A donor in a parabolic wire and a transverse magnetic field

The confinement has ω_x = 1 and ω_z = 1, and B = 1 lies along z. In effective atomic units and without spin, H = ½(p + A)² + ½x² + ½z² − 1/r, with A = (0, x, 0). Enclose E, the lowest level with odd parity under (x, y) → (−x, −y) and even parity under z → −z, in the 3D continuum.

Bounds, including intermediate ones, are rounded outwards (lower ones down, upper ones up). Gaps and percentages come from the printed numbers.

Expanded, H = H₀ − 1/r with H₀ = ½p² + x² + ½z² + x p_y. Its normal modes have Ω⁴ − 2Ω² = 0, or Ω = 0 and 1.414; Ω = 1 along z. So its spectrum in the sector starts at E₀ ≈ 1.207.

By the diamagnetic inequality, 0.34(p + A)² − 1/r ≥ −0.5/0.68. The rest of H is at least 0.6078, so E ≥ −0.1275. Giving 0.2p² to the attraction puts its level n = 2 at −0.125/0.4. Then H₀ − 0.2p² has Ω⁴ − 1.2Ω² = 0, or Ω = 0 and 1.0954; Ω = 0.77460 along z, so it's at least 0.9350. Together, E ≥ 0.6225. From above, the trial function r e^(−λr) with nℓ, m = 2p, −1 has ⟨H⟩ = 0.5λ² − 0.5λ − 0.5 + 3.75/λ², and λ = 1.8 gives E ≤ 1.3775.

To prove E ≥ ε, show that H − ε has no negative eigenvalue. For a share t of the kinetic energy, write H − ε = [t(p² + λ²)/2 − 1/r] + W. The bracket is diagonal in the Sturmians, which are Coulomb functions with the common exponent λ and ⟨1/r⟩ = 1. Its entries are tλn − 1, with n = radial nodes + ℓ + 1, so only the first few are negative. If W ≥ 0, then W ≥ WP(PWP)⁻¹PW for any projector P (Aronszajn), and with P on a few Sturmians that leaves a finite matrix.

Now P takes all Sturmians with n ≤ N. The upper bound is Rayleigh–Ritz's in the same shells, with its own λ, and both are checked in interval arithmetic.
N | functions | λ | t | lower | upper | gap/binding | seconds, given λ
2 | 2 | 1.9 | 0.23 | 0.64 | 1.18 | 1.2 | 0.01
3 | 4 | 1.5 | 0.29 | 0.687 | 1.03 | 0.79 | 0.01
4 | 10 | 1.2 | 0.36 | 0.706 | 0.870 | 0.38 | 0.02
6 | 28 | 1.5 | 0.27 | 0.727 | 0.800 | 0.17 | 0.04
8 | 60 | 2.5 | 0.12 | 0.747 | 0.7804 | 0.077 | 0.04
11 | 140 | 2.5 | 0.118 | 0.7645 | 0.7745 | 0.023 | 0.2
15 | 336 | 3 | 0.085 | 0.7706 | 0.77237 | 0.0041 | 0.5
17 | 480 | 3 | 0.085 | 0.77156 | 0.77220 | 0.0015 | 1
With E₀ ≈ 1.207107, the binding energy obeys 0.43490 ≤ E₀ − E ≤ 0.43555, and relative gaps use its lower end. The earlier lower bounds fall short of the best upper one by 207% (diamagnetic inequality) and 34% (shared kinetic energy). For a host like ZnO (mass 0.27, permittivity 8) the energy unit is 115 meV, so this level lies about 50.0 meV below E₀ at 268 T.

Keeping only the lowest angular momenta, at N = 11 and the same λ, with t searched afresh:
max ℓ | its weight in ψ at N = 17 (uncertified) | lower | upper
1 | 0.8792 | 0.65 | 0.96
3 | 0.0955 | 0.711 | 0.831
5 | 0.0195 | 0.741 | 0.792
7 | 0.0044 | 0.757 | 0.7788

The best Ritz function's moments (uncertified), with the first trial's in brackets, are ⟨1/r⟩ ≈ 0.638 (0.900), ⟨x²⟩ ≈ 0.486 (0.926), ⟨y²⟩ ≈ 3.24 (0.926), ⟨z²⟩ ≈ 0.453 (0.463) and ⟨L_z⟩ ≈ −0.183 (−1.00).

Other levels, bounded the same way:
sector | level | lower | upper | level − E ≥ | ≤
even m, even in z | 1 | 0.07673 | 0.07675 | −0.69547 | −0.69481
even m, odd in z | 1 | 1.54571 | 1.54586 | 0.77351 | 0.77430
odd m, odd in z | 1 | 1.8619 | 1.8676 | 1.0897 | 1.0961

Varying B:
B | E₀ | binding at least | at most
0.35 | 1.030 | 0.3199 | 0.3219
0.7 | 1.110 | 0.3759 | 0.3778
1 | 1.207 | 0.43490 | 0.43555
1.4 | 1.360 | 0.5148 | 0.5167